Temple and Schur bounds for Cr₅ as a 5-site fragment of the face-centred cubic lattice

All 5 sites are Cr³⁺ (s = 3/2). H = Σ J Sᵢ·Sⱼ over 5 bonds (model values, cm⁻¹):
J = 4 on 1–3, 1–4, 2–4, 4–5
J = 3 on 3–4
Bound E(S), the lowest energy of total spin S, and find the ground state's spin.

Bounds are rounded outwards (lower ones down, upper ones up), and the squared elements w and the terms of Schur's sum are rounded up. Errors and differences come from the printed numbers.

With S(…) summing spins, H is H₀ = 4 S₁·S₃ + 4 S(1,2,3,5)·S₄ plus V = −S₃·S₄. If S(1,3), S(1,3,5) and S(1,2,3,5) have spins a, b and c, H₀ has Kambe's levels ε = 2 a(a+1) − 2 c(c+1) + 2 S(S+1) − 22.5. Also −S₃·S₄ ≥ −(3/2)×(3/2) = −2.25.

By Weyl, a sector's nth level is at least its nth ε − 2.25; ρ is this bound for n = 2. Its first Kambe state has ⟨H⟩ = η ≥ E, where each bond of V adds J × projection factors × the dot product of the groups it joins. V's squared elements w to other states follow from 6j symbols, and only nonzero ones are listed. Temple gives E ≥ η − Σw/(ρ − η) if η < ρ. The Schur complement gives E ≥ L if L < ρ and Σ w/(ε − 2.25 − L) ≤ η − L.

S = 5/2, 36 multiplets: (a, b, c) = (1, 5/2, 4) at ε = −41, (2, 5/2, 4) at −33, (2, 7/2, 4) at −33, (0, 3/2, 3) at −29, …
  η = −41 − 1×(1/8)×(−15/2) = −40.0625, and ρ = −35.25.
  To (2, 5/2, 4) at −33: w < 0.904018
  To (2, 7/2, 4) at −33: w < 0.361608
  To (0, 3/2, 3) at −29: w < 1.5067
  To (1, 3/2, 3) at −25: w < 0.180804
  To (1, 5/2, 3) at −25: w < 0.0452009
  To (2, 3/2, 3) at −17: w < 0.0482143
  To (2, 5/2, 3) at −17: w < 0.0464924
  To (2, 7/2, 3) at −17: w < 0.0057398
  Temple: E ≥ −40.0625 − 3.0987774/4.8125 ≥ −40.707.
  Schur: L = −40.489 works, as 0.904018/5.239 + 0.361608/5.239 + 1.5067/9.239 + 0.180804/13.239 + 0.0452009/13.239 + 0.0482143/21.239 + 0.0464924/21.239 + 0.0057398/21.239 ≤ 0.172556 + 0.069023 + 0.163081 + 0.013657 + 0.003415 + 0.002271 + 0.00219 + 0.000271 = 0.426464 ≤ 0.4265.

S = 3/2, 34 multiplets: (a, b, c) = (0, 3/2, 3) at ε = −39, (1, 3/2, 3) at −35, (1, 5/2, 3) at −35, (0, 3/2, 2) at −27, …
  η = −39 + 0 = −39, and ρ = −37.25.
  To (1, 3/2, 3) at −35: w = 3
  To (1, 5/2, 3) at −35: w = 3/4 = 0.75
  To (1, 1/2, 2) at −23: w = 21/32 < 0.6563
  To (1, 3/2, 2) at −23: w = 21/80 = 0.2625
  To (1, 5/2, 2) at −23: w = 3/160 = 0.01875
  Temple: E ≥ −39 − 4.68755/1.75 ≥ −41.679, worse than Weyl's −41.25.
  Schur: L = −40.295 works, as 3/3.045 + 0.75/3.045 + 0.6563/15.045 + 0.2625/15.045 + 0.01875/15.045 ≤ 0.9853 + 0.2464 + 0.0437 + 0.0175 + 0.0013 = 1.2942 ≤ 1.295.

S = 7/2, 30 multiplets: (a, b, c) = (2, 7/2, 5) at ε = −39, (1, 5/2, 4) at −27, (3, 7/2, 5) at −27, (3, 9/2, 5) at −27, …
  η = −39 − 1×(1/5)×(−9) = −37.2, and ρ = −29.25.
  To (1, 5/2, 4) at −27: w = 77/50 = 1.54
  To (3, 7/2, 5) at −27: w = 27/100 = 0.27
  To (3, 9/2, 5) at −27: w = 27/200 = 0.135
  To (2, 5/2, 4) at −19: w = 11/40 = 0.275
  To (2, 7/2, 4) at −19: w = 11/100 = 0.11
  To (3, 5/2, 4) at −7: w = 11/1600 = 0.006875
  To (3, 7/2, 4) at −7: w < 0.009167
  To (3, 9/2, 4) at −7: w < 0.001459
  Temple: E ≥ −37.2 − 2.347501/7.95 ≥ −37.496.
  Schur: L = −37.462 works, as 1.54/8.212 + 0.27/8.212 + 0.135/8.212 + 0.275/16.212 + 0.11/16.212 + 0.006875/28.212 + 0.009167/28.212 + 0.001459/28.212 ≤ 0.1876 + 0.0329 + 0.0165 + 0.017 + 0.0068 + 0.0003 + 0.0004 + 0.0001 = 0.2616 ≤ 0.262.

Diagonalization certifies −40.37699 ≤ E(5/2) ≤ −40.37698. Errors from that upper end, relative to η − E ≈ −40.0625 + 40.37698 = 0.31448, with Schur and Ritz keeping the lowest Kambe states exactly:
  Weyl: ≥ −43.25 (914%)
  Temple: ≥ −40.707 (105%)
  1 state: ≥ −40.489 (36%), ≤ −40.0625 (100%)
  3 states: ≥ −40.403 (8.3%), ≤ −40.210 (53%)
  6 states: ≥ −40.37732 (0.11%), ≤ −40.3745 (0.79%)
  9 states: ≥ −40.37710 (0.038%), ≤ −40.3752 (0.57%)
  16 states: ≥ −40.37699 (<0.01%), ≤ −40.37690 (0.025%)
Second-order perturbation theory, −40.0625 − 0.904018/8 − 0.361608/8 − 1.5067/12 − 0.180804/16 − 0.0452009/16 − 0.0482143/24 − 0.0464924/24 − 0.0057398/24 ≈ −40.365, is too high by 3.8% of η − E.

For other spins Weyl gives E(1/2) ≥ −35.25 from (0, 3/2, 2), E(9/2) ≥ −35.25 from (3, 9/2, 6), E(11/2) ≥ −13.25 from (3, 9/2, 6), and no less for the rest. So S = 5/2 is lowest, by between −40.295 + 40.37698 = 0.08198 and −39 + 40.37699 = 1.37699 cm⁻¹.